Certifying the spin gap of a C₁₂H₁₂ non-Kekulé diradical with one hexagon in the Hubbard model

The molecule is C₁₂H₁₂, with the SMILES [CH2]C(=C)c1cccc([CH2])c1C=C. Its 12 carbons, numbered in that order, have one π orbital each, and the 12 bonds are 1–2–3, 4–5–6–7–8–9, 10–11–12, 2–4, 4–10 and 8–10. The Hamiltonian is H = −t Σ hᵢⱼ + U Σ nᵢ↑nᵢ↓, where hᵢⱼ = Σσ (c†ᵢσ cⱼσ + h.c.) hops along a bond. Here t = 1 and U = 3, so energies are in units of t.

For 12 π electrons in this finite lattice model, E(S) is the lowest energy with total spin S. Which spin lies lowest, and by how much?

Bounds are rounded outwards (lower ones down, upper ones up). Gaps and ratios come from the rounded numbers.

The Hückel levels are ±2.338, ±1.707, ±1.414, ±1.096, ±0.647 and 0 (twice), so 12 free electrons leave an open shell, with two in the two orbitals at 0. That level is spanned by |1⟩ − |3⟩ and |5⟩ − |7⟩ + 2|9⟩ − |10⟩ + |12⟩, which share no atom. Atoms 1, 3, 4, 6, 8 and 11 form one sublattice, against six in the other, so Lieb's theorem gives S = 0, but not the size of the gap. The table has the first four of the seven possible spins.

S | multiplets | free electrons | E(S) ≤ (Lanczos vector)
0 | 226,512 | −14.40 | −8.0220
1 | 382,239 | −14.40 | −7.9930
2 | 196,625 | −13.11 | −7.2698
3 | 44,044 | −10.92 | −6.0330

The trial states suggest Δ = E(1) − E(0) ≈ 0.0290, but a positive lower bound on Δ needs a lower bound on E(1) above −8.0220. We minimize ⟨H⟩ over moments for which ⟨A†B⟩ is a positive semidefinite matrix, and verify the dual solution in interval arithmetic. The sector enters as ⟨A†Z⟩ = 0 for Z = Σnᵢ − 12 and the total Sᶻ − S and S⁺, which annihilate a multiplet's top state. Moments are averaged over particle–hole conjugation and the symmetry (1↔3). Rung 0 draws A and B from 1, cᵢσ, nᵢ, nᵢ↑nᵢ↓, cᵢ↑cᵢ↓ and the spins Sᵢ, and each later rung adds a family, all together with adjoints, spin-rotated images and i ↔ j.

rung | added | moments | seconds | E(0) ≥ | E(1) ≥ | Δ ≥ | Δ ≤
0 | – | 265 and 469 | 0.3 | −14.4038 | −14.4038 | −6.3818 | 6.4108
1 | nᵢ↓cᵢ↑ on the 12 atoms | 346 and 636 | 0.4 | −8.9780 | −8.7222 | −0.7002 | 0.9850
2 | Sᶻᵢcⱼ↑ + S⁻ᵢcⱼ↓ on the 12 bonds | 643 and 1274 | 2.2 | −8.4284 | −8.3028 | −0.2808 | 0.4354
3 | Sᶻᵢcₖ↑ + S⁻ᵢcₖ↓ on the 16 pairs i, k two bonds apart | 1349 and 2762 | 12 | −8.2346 | −8.1886 | −0.1666 | 0.2416
4 | c†ⱼ↓cᵢ↑cᵢ↓ on the 12 bonds | 2017 and 4184 | 34 | −8.2268 | −8.1795 | −0.1575 | 0.2338

No rung proves Δ > 0: the last leaves 0.1865 between the bounds on E(1), which is 6.4 times the expected gap. The differences of each rung's two lower bounds, 0.2558, 0.1256, 0.0460 and 0.0473 from rung 1 on, are only estimates. At rung 2, a rotation-invariant mixture with only ⟨S²⟩ ≥ 2 has 643 moments and gives E(1) ≥ −8.4363, a loss of 0.1335. Keeping Sᶻ = 1 but dropping the condition on S⁺ gives −8.3096, a loss of 0.0068.

Some uncertified moments at rung 4, beside the symmetry-averaged trial states', are:

moment | S = 0, optimum | S = 0, trial | S = 1, optimum | S = 1, trial
⟨Sᶻ₁⟩ | 0.000 | 0.000 | 0.291 | 0.292
⟨Sᶻ₂⟩ | 0.000 | 0.000 | −0.074 | −0.080
⟨Sᶻ₄⟩ | 0.000 | 0.000 | −0.002 | −0.024
⟨Sᶻ₅⟩ | 0.000 | 0.000 | 0.057 | 0.075
⟨Sᶻ₆⟩ | 0.000 | 0.000 | −0.021 | −0.045
⟨Sᶻ₇⟩ | 0.000 | 0.000 | 0.083 | 0.096
⟨Sᶻ₈⟩ | 0.000 | 0.000 | −0.054 | −0.072
⟨Sᶻ₉⟩ | 0.000 | 0.000 | 0.302 | 0.341
⟨h₁₂⟩ | 1.094 | 1.105 | 1.092 | 1.114
⟨h₂₄⟩ | 0.724 | 0.692 | 0.714 | 0.646
⟨h₄₅⟩ | 1.097 | 1.091 | 1.096 | 1.109
⟨h₄,₁₀⟩ | 1.032 | 1.042 | 1.022 | 1.051
⟨h₅₆⟩ | 1.104 | 1.115 | 1.120 | 1.121
⟨h₆₇⟩ | 1.211 | 1.207 | 1.187 | 1.203
⟨h₇₈⟩ | 0.970 | 0.967 | 0.991 | 0.987
⟨h₈₉⟩ | 1.066 | 1.045 | 1.023 | 1.009
electrons per orbital at −1.096 | 1.827 | 1.817 | 1.818 | 1.819
electrons per orbital at −0.647 | 1.739 | 1.749 | 1.725 | 1.762
electrons per orbital at 0.000 | 1.000 | 1.000 | 1.000 | 1.000
electrons per orbital at 0.647 | 0.261 | 0.251 | 0.275 | 0.238

For other values of U the first rungs give these lower bounds on Δ.

U | E(0) ≤ | E(1) ≤ | difference | rung 1 | rung 2
1 | −11.837 | −11.831 | 0.006 | −0.136 | −0.061
2 | −9.719 | −9.701 | 0.018 | −0.426 | −0.170
4 | −6.699 | −6.664 | 0.035 | −0.894 | −0.369
8 | −3.824 | −3.791 | 0.033 | −0.996 | −0.408
16 | −1.991 | −1.972 | 0.019 | −0.673 | −0.255